Zero-point energy of ⁸⁰Se⁷⁹Br from local energies

The ²Π state of ⁸⁰Se⁷⁹Br, not rotating and with electron spin ignored, is modelled in cm⁻¹ on the whole line by

H = −0.9552 d²/dx² + V, V = 26630y² − 400y³ + 300y⁴, y = 1 − e⁻ˣ < 1.

Here x = 1.5(r − 2.293) for a bond length r in Å, and the reduced mass 39.707 u gives the kinetic coefficient K = 0.9552. V was fitted to CCSD(T)/def2-TZVPP energies from 2.10 to 2.58 Å (rms error 0.8 cm⁻¹ about its unrounded minimum) and made to keep a single well outside that range; the rounded numbers define H.

Enclose the lowest eigenvalue E₀, and test the spectroscopic formulas for ⁸⁰Se⁷⁹Br against it. All claims are about this model, not about experiment.

Bounds, including any figure marked "at least", are rounded outwards (lower ones down, upper ones up). Slacks and percentages come from the printed numbers.

Expanding, V = 26630(x² − 1.015x³ + 0.6171x⁴ + …). Perturbation theory then gives levels Y₀₀ + ωₑ(v + ½) − ωₑxₑ(v + ½)², with ωₑ = 2√(0.9552·26630) = 318.9794727, ωₑxₑ = 0.9609845 and Dunham's constant Y₀₀ = 0.0057816.

A Morse curve D(y − η)² has levels (2v + 1)√(KD)(1 − η) − K(v + ½)². With D = 26496.6 and η = 0, V minus that curve is about 133.4y² − 400y³ + 300y⁴, which is at least 0 (lowest at y = 0.000). So

E₀ ≥ √(0.9552·26496.6) − 0.9552/4 ≥ 158.85.

For A = d/dx + W(y), H = K A†A + U with U = V − KW² + K(1 − y)dW/dy, so E₀ ≥ min U. A linear W repeats the Morse comparison. A term wy² in W would cancel the −400y³ at w ≈ −1.25, and keeps U bounded below for |w| < √(300/0.9552) = 17.7. Take

W = −0.50751 + 166.98y − 1.254y²,
U ≈ 159.25327 + 3.783×10⁻⁵ y − 2.013y² + 0.02423y³ + 298.5y⁴.

U has minima 159.24987 at y = −0.058 and 159.24988 at y = 0.058, so E₀ ≥ 159.2498. That removes 99% of the Morse bound's slack. It is still 0.0055 under the best upper bound below, 159.2552539. In an uncertified grid solution the discarded K⟨A†A⟩ accounts for under 10⁻⁵ cm⁻¹, and the rest is the mean of U above the bound.

From above, take φ = exp(−166.49x − 167e⁻ˣ). Integrating by parts, 334⟨yⁿ⁺¹⟩ = (1.02 − n)⟨yⁿ⟩ + n⟨yⁿ⁻¹⟩, so ⟨y⟩ = 0.003054, ⟨y²⟩ = 0.00299419484, ⟨y³⟩ = 9.5014×10⁻⁶ and ⟨y⁴⟩ = 2.6838×10⁻⁵. The kinetic energy is 0.9552·166.49/2, and

E₀ ≤ ⟨H⟩ ≈ 79.5156240 + 79.7354087 − 0.0038006 + 0.0080513, at most 159.255284.

The local energy Hφ/φ ≈ 159.27 + 3.19y − 9.573y² − 400y³ + 300y⁴ has variance σ² = 0.027404. Also V ≥ 26490y², which puts E₁ above 475. Temple's inequality, E₀ ≥ ⟨H⟩ − σ²/(E₁ − ⟨H⟩), then lowers ⟨H⟩ by 0.027404/(475 − 159.255284) ≈ 0.0000868, to E₀ ≥ 159.255196.

Now multiply φ by a polynomial F(y). Any positive ψ gives Barta's bound E₀ ≥ min Hψ/ψ, which is the factorization with W = −ψ′/ψ; a linear program chooses F for it. Temple's bound uses the F of lowest energy (Ritz's). Each slack is the distance below 159.2552539, relative to the anharmonic shift |E₀ − ωₑ/2| = 0.234.

degree ≤ | Barta | slack | Temple | slack | Ritz (upper) | time
0 | 52.88 | 45500% | 159.255196 | 0.025% | 159.255284 | 300 ms
2 | none better | – | 159.255196 | 0.025% | 159.255282 | 400 ms
4 | none better | – | 159.2552538 | 4.3×10⁻⁵% | 159.2552539 | 600 ms
6 | none better | – | 159.2552538 | 4.3×10⁻⁵% | 159.2552539 | 800 ms
8 | none better | – | 159.2552538 | 4.3×10⁻⁵% | 159.2552539 | 2.2 s

As x → ∞ (y → 1) the local energy tends to V(1) − Kp² = 26530 − 0.9552·166.49² = 52.88752048 for every F that is positive at y = 1, because φ decays faster than the true state. No Barta bound of this form can pass that value.

No Barta bound in the table passes Temple's for φ alone. For ⁸⁰Se⁷⁹Br the best enclosure is 159.2552538 ≤ E₀ ≤ 159.2552539 cm⁻¹. Hence ωₑ/2 = 159.490 is too high by at least 0.23, ωₑ/2 − ωₑxₑ/4 = 159.24949 is too low by at least 0.0057 and ωₑ/2 − ωₑxₑ/4 + Y₀₀ = 159.2552718 is too high by at least 1.7×10⁻⁵.

Gaps and ratios use the printed bounds unless stated. Intermediate decimals and uncertified values are each rounded from full precision. The final lower bound is the table's at degree 4, and the worked certificates are lower rungs.